The best shape of cluster for the extended Hubbard model on the square lattice with diagonal bonds at n = 1

Spin-½ electrons move on an infinite two-dimensional lattice. The bond vectors, in the lattice basis, are of two types:
  α (sides): (1,0), (0,1), with t = 1, V = 1
  β (diagonals): (1,1), (1,−1), with t = −0.3, V = 0.3
Each site has eight bonds.

  H = Σ_bonds [−t T_ij + V q_i q_j] + Σ_sites (U/2) q_i²,

with T_ij = Σ_σ (c†_iσ c_jσ + h.c.) and q_i = n_i − 1. Here U = 1. There is n = 1 electron per site, and e is the ground-state energy per site.

Which of these clusters of seven sites gives the highest lower bound on e? Sites are named by position, so 10 is the site at (1,0).
  (a) 03 04 10 12 21 30 32
  (b) 01 02 10 21 22 30 41
  (c) 00 01 03 12 22 32 42
  (d) 00 01 03 12 21 22 33
  (e) 03 04 10 11 12 13 24
  (f) 00 01 02 11 20 21 22
  (g) 00 01 02 10 11 12 20
  (h) 00 01 02 10 11 12 21
  (i) 01 02 10 11 12 20 21

Bounds are rounded outwards (lower ones down, upper ones up), and a tiny safety margin can shift even round values. Gaps come from the printed numbers.

Averaging a ground state over the lattice's symmetries keeps its energy and gives equivalent terms equal means. So if a cluster operator h has the same total coefficient, for each type of term, as one cell of H − μ Σ q_i, then e = ⟨h⟩, which is at least the lowest level λ of h over all sectors of particle number and Sᶻ. Each bound has its own best μ, and a cluster's means refer to a mixture of the lowest states of h with the right density. A cell has two α bonds and two β bonds, so with the sites numbered as listed, equal weights are:
cluster | bonds | shape | weight of a bond (α, β) | of a site
(a) | α 12, β 14 35 45 56 57 | tree | 2, 2/5 | 1/7
(b) | α 12 45, β 13 34 46 67 | tree | 1, 1/2 | 1/7
(c) | α 12 45 56 67, β 24 34 | tree | 1/2, 1 | 1/7
(d) | α 12 46 56, β 24 34 45 67 | triangle, four dangling sites | 2/3, 1/2 | 1/7
(e) | α 12 16 34 45 56, β 15 26 67 | two triangles, three dangling sites | 2/5, 2/3 | 1/7
(f) | α 12 23 24 46 56 67, β 14 34 45 47 | four triangles | 1/3, 1/2 | 1/7
(g) | α 12 14 23 25 36 45 47 56, β 15 24 26 35 57 | nine triangles | 1/4, 2/5 | 1/7
(h) | α 12 14 23 25 36 45 56 57, β 15 24 26 35 47 67 | ten triangles | 1/4, 1/3 | 1/7
(i) | α 12 14 25 34 36 45 47 67, β 13 15 24 37 46 57 | ten triangles | 1/4, 1/3 | 1/7

Upper bounds come from trial states. Uncorrelated sites, filled at random so as to minimize just the on-site terms, have energy 0. A Hartree–Fock state in a doubled cell (densities that differ by up to 1.36 on equivalent sites) gives e ≤ −1.7307. Separate strips holding 3/4 of the bonds, in matrix-product states of bond dimension 50, give e ≤ −1.5579. A gap is the distance from a lower bound to −1.7307, relative to the energy 1.7307 gained over the uncorrelated sites.

Each bound is at its best μ. N lists the particle numbers in one optimal mixture, with uncertified probabilities.
cluster | equal weights | optimized weights | gap | N | seconds
(a) | −5.4864 | −4.9898 | 188% | 3 (0.137), 4 (0.015), 5 (0.264), 6 (0.022), 7 (0.018), 8 (0.203), 9 (0.081), 10 (0.243), 11 (0.014), others (0.003) | 2
(b) | −5.2975 | −4.9207 | 184% | 4 (0.117), 6 (0.185), 7 (0.395), 8 (0.184), 10 (0.117), others (0.002) | 3
(c) | −4.1219 | −3.7192 | 115% | 4 (0.026), 6 (0.339), 7 (0.270), 8 (0.339), 10 (0.026) | 2
(d) | −4.1049 | −3.1416 | 82% | 5 (0.20), 6 (0.22), 7 (0.27), 8 (0.17), 9 (0.01), 10 (0.08), 11 (0.05) | 16
(e) | −3.3032 | −2.9158 | 68% | 6 (0.278), 7 (0.445), 8 (0.277) | 3
(f) | −2.7866 | −2.6054 | 51% | 6 (0.47), 7 (0.25), 8 (0.10), 9 (0.18) | 0.9
(g) | −2.3712 | −2.1510 | 24% | 6 (0.355), 7 (0.290), 8 (0.355) | 4
(h) | −2.3470 | −2.0758 | 20% | 5 (0.01), 6 (0.39), 7 (0.19), 8 (0.41) | 2
(i) | −2.2857 | −2.0599 | 19% | 6 (0.39), 7 (0.22), 8 (0.39) | 2

Cluster (i) is best either way. Here a cluster with more bonds always gives the better optimized bound. Reweighting helps (d) most, by 0.9633.

The weights of (a), at μ = 0, round to
  h = −2 T_12 + 0.6 T_14 − 0.12 q_1² + 0.55 q_2² + 0.07 q_4² + 2 q_1 q_2 + 0.6 q_1 q_4.
With 0, 1, 2, … electrons the lowest levels are about 3.10, −1.46, −4.991, −4.991, −4.991, −4.991, −4.991, −4.991, −4.991, −4.991, −4.991, −4.991, −4.991, −1.46, 3.10. The proved minimum gives e ≥ −4.9914. A separate certificate, not shown, has less rounded coefficients, and its own minimum over all particle numbers gives −4.9898.

The weights of (h), at μ = −0.82, round to
  h = −0.23(T_12 + T_23)/2 − 0.22(T_14 + T_36)/2 − 0.51 T_25 − 0.77(T_45 + T_56)/2 − 0.27 T_57 + 0.38(T_15 + T_35)/2 + 0.27(T_24 + T_26)/2 − 0.05(T_47 + T_67)/2 + 0.03(q_1² + q_3²)/2 + 0.13 q_2² + 0.1(q_4² + q_6²)/2 + 0.2 q_5² + 0.04 q_7² + 0.19(q_1 q_2 + q_2 q_3)/2 + 0.14(q_1 q_4 + q_3 q_6)/2 + 0.49 q_2 q_5 + 0.83(q_4 q_5 + q_5 q_6)/2 + 0.35 q_5 q_7 + 0.17(q_1 q_5 + q_3 q_5)/2 + 0.26(q_2 q_4 + q_2 q_6)/2 + 0.17(q_4 q_7 + q_6 q_7)/2 + 0.2(q_1 + q_3)/2 + 0.26 q_2 + 0.21(q_4 + q_6)/2 + 0.21 q_5 − 0.06 q_7.
The levels are about 2.28, 0.06, −1.77, −1.96, −2.053, −2.078, −2.080, −2.078, −2.073, −1.97, −1.80, −1.48, −1.15, 1.19, 3.92. The proved minimum gives e ≥ −2.0805. A separate certificate with less rounded coefficients gives −2.0758.

For (i), at μ = −0.79, h is the sum over rows of the coefficient times the average of the operators.
operators | equal share | mean at equal shares (uncertified) | optimized coefficient, rounded
T_ij on α bonds, total −2:
  T_12, T_25, T_36, T_67 | 1/2 | 1.14 | −0.52
  T_14, T_34, T_45, T_47 | 1/2 | 0.71 | −1.48
T_ij on β bonds, total 0.6:
  T_13, T_57 | 1/3 | −0.50 | 0.07
  T_15, T_37 | 1/3 | 0.27 | 0.21
  T_24, T_46 | 1/3 | −0.53 | 0.32
q_i², total 0.5:
  q_1², q_3², q_5², q_7² | 4/7 | 0.55 | 0.32
  q_2², q_6² | 2/7 | 0.62 | −0.02
  q_4² | 1/7 | 0.68 | 0.2
q_i q_j on α bonds, total 2:
  q_1 q_2, q_2 q_5, q_3 q_6, q_6 q_7 | 1/2 | −0.37 | 0.14
  q_1 q_4, q_3 q_4, q_4 q_5, q_4 q_7 | 1/2 | −0.29 | 1.86
q_i q_j on β bonds, total 0.6:
  q_1 q_3, q_5 q_7 | 1/3 | 0.04 | 0.3
  q_1 q_5, q_3 q_7 | 1/3 | 0.13 | 0.12
  q_2 q_4, q_4 q_6 | 1/3 | 0.24 | 0.18
q_i, total 0.79:
  q_1, q_3, q_5, q_7 | 4/7 | −0.36 | 0.39
  q_2, q_6 | 2/7 | 0.44 | 0.14
  q_4 | 1/7 | 0.59 | 0.26
The levels are about 2.31, 0.01, −1.89, −1.96, −2.023, −2.050, −2.065, −2.063, −2.061, −2.027, −2.00, −1.70, −1.38, 1.05, 3.89. The proved minimum gives e ≥ −2.0648. A separate certificate with less rounded coefficients gives −2.0599. Equal weights let ⟨q_4⟩ exceed ⟨q_1⟩ by 0.95, and the optimum brings both to about 0.00.

The gap 0.3292 of (i) splits among the terms of H by the difference of their uncertified means:
term | coefficient per site | mean in the bound | in the best trial state | part of the gap
T_ij on α bonds | −2 | 0.8662 | 0.6656 | 0.4012
T_ij on β bonds | 0.6 | −0.1573 | 0.0000 | 0.0944
q_i² | 0.5 | 0.6140 | 0.7328 | 0.0594
q_i q_j on α bonds | 2 | −0.3265 | −0.5210 | −0.3890
q_i q_j on β bonds | 0.6 | 0.1882 | 0.4599 | 0.1630
These approximate parts add up to 0.3290.

Two shapes can share H, each adding its own λ. Pairing (i) with (a), (b), (c), (d), (e), (f), (g) or (h) gains nothing at this precision.

Result: −2.0599 ≤ e ≤ −1.7307, a gap of 19%. The lower bound comes from the separate certificate for cluster (i).

With U and V set to zero, the optimized bounds become (a) −4.1762, (b) −4.0891, (c) −3.2326, (d) −2.8285, (e) −2.6667, (f) −2.4583, (g) −2.0001, (h) −2.0001 and (i) −1.9329, so the lead is unchanged.